Two-sided Dirac bounds for a muon bound to an exponential Kr nucleus

In the continuum in three dimensions (ħ = c = 1, unit mass), the radial Dirac equations are G′ + κG/r = (1 + E − V)F and F′ − κF/r = (1 − E + V)G, with V = −0.263[1/r − (1/r + 0.8)e^(−1.6r)]. This models a fixed nucleus with Z = 36, with rounded parameters and no other forces, and mc² is taken as 105.7 MeV. Bound the lowest level above −1 for κ = −3 (3d5/2) and κ = 2 (3d3/2). Errors are relative to the binding energy 1 − E.

Bounds are rounded outwards (lower ones down, upper ones up). Errors come from the printed numbers.

Eliminating F shows that Q = ∫[(G′ + κG/r)²/(1 + E − V) + (1 − E + V)G²] dr vanishes on an eigenfunction. Its denominator is positive for E > −1, as V ≤ 0. Completing the square with any guess y(r) for −F/G gives Q ≥ ∫(1 + y²)(L − E)G² dr, where L = V + (1 − y² + y′ − 2κy/r)/(1 + y²). So E ≥ inf L. Since Q falls as E rises, any G with Q < 0 at a trial energy under 1 puts a level below it (Talman's minimax). Averages are taken in G². From a simple start, and with coefficients from convex optimization, each step adds the term that does best and can be rounded and proved in interval arithmetic, with near ties going to the shorter formula. A few of the others, picked by rank, are compared with it, using unrounded and uncertified optima. The tables give L at a few radii, the lower bound's error, and the time to round and prove it. Errors are measured from the middle of a validated node count's interval.

Take κ = −3 (3d5/2). As V ≥ −0.263/r, E ≥ √(1 − (0.263/3)²) ≥ 0.996149866 (0.00072%).
1. With y = 0.0439179, y′ + 6y/r = 0.2635074/r and L ≥ 0.996149862, tightest at r = ∞.
A node count gives 0.9961498937 < E < 0.9961498938.
step | L(10) | L(25) | L(38) | L(55) | L(80) | error | time
1 | 0.996149902 | 0.996149867 | 0.996149866 | 0.996149865 | 0.996149864 | 0.00082% | 10 ms
G = r³ e^(−0.088r) has ⟨V⟩ ≈ −0.00771463961 and ⟨0.088²/(1.99614991 − V)⟩ ≈ 0.00386454407, whose sum is below −0.00385009, so E ≤ 0.99614991 (0.00042%). The Schrödinger equation gives about 0.99615730, rest mass included, which these bounds exclude even without the node count.

Take κ = 2 (3d3/2).
1. With y = −2.266/r + 0.04, y′ − 4y/r = 11.33/r² − 0.16/r and L ≥ 0.99593, tightest at r ≈ 35.
2. Adding r/(4 + r²) removes 98% of the error. That gain would be 99.9% as large with 1/(2 + r). With y = −1.5/r + 0.0438 − 0.9848r/(4 + r²), y′ − 4y/r = 7.5/r² − 0.1752/r + 0.9848(12 + 5r²)/(4 + r²)² and L ≥ 0.9961316, tightest at r ≈ 14 and 40.
3. Adding 1/(2 + r) removes 97% of the error. That gain would be 99% as large with r/√(25 + r²). With y = −2.14/r + 0.0440034 − 0.1524r/(4 + r²) − 0.20963/(2 + r), y′ − 4y/r = 10.7/r² − 0.1760136/r + 0.1524(12 + 5r²)/(4 + r²)² + 0.20963(8 + 5r)/(r(2 + r)²) and L ≥ 0.996134871, tightest at r ≈ 35.
A node count gives 0.9961349706 < E < 0.9961349707.
step | L(10) | L(24) | L(38) | L(55) | L(80) | error | time
1 | 1.00043 | 0.99610 | 0.99594 | 0.99605 | 0.99621 | 5.3% | 0.1 s
2 | 0.9961753 | 0.9961350 | 0.9961317 | 0.9961332 | 0.9961382 | 0.087% | 0.3 s
3 | 0.996135098 | 0.996134913 | 0.996134874 | 0.996134902 | 0.996134929 | 0.0026% | 0.8 s
G = r³ e^(−0.089r) has ⟨V⟩ ≈ −0.0078023043 and ⟨(5/r − 0.089)²/(1.99613518 − V)⟩ ≈ 0.0039374756, whose sum is below −0.00386482, so E ≤ 0.99613518 (0.0054%). G = r^2.96 e^(−0.0873r) has ⟨V⟩ ≈ −0.00775669190 and ⟨(4.96/r − 0.0873)²/(1.99613499 − V)⟩ ≈ 0.00389167225, whose sum is below −0.00386501, so E ≤ 0.99613499 (0.00050%).

Without the node counts, the best bounds above put E(2) − E(−3) between −0.001590 and −0.001572 MeV, which fixes the sign of this spin–orbit splitting.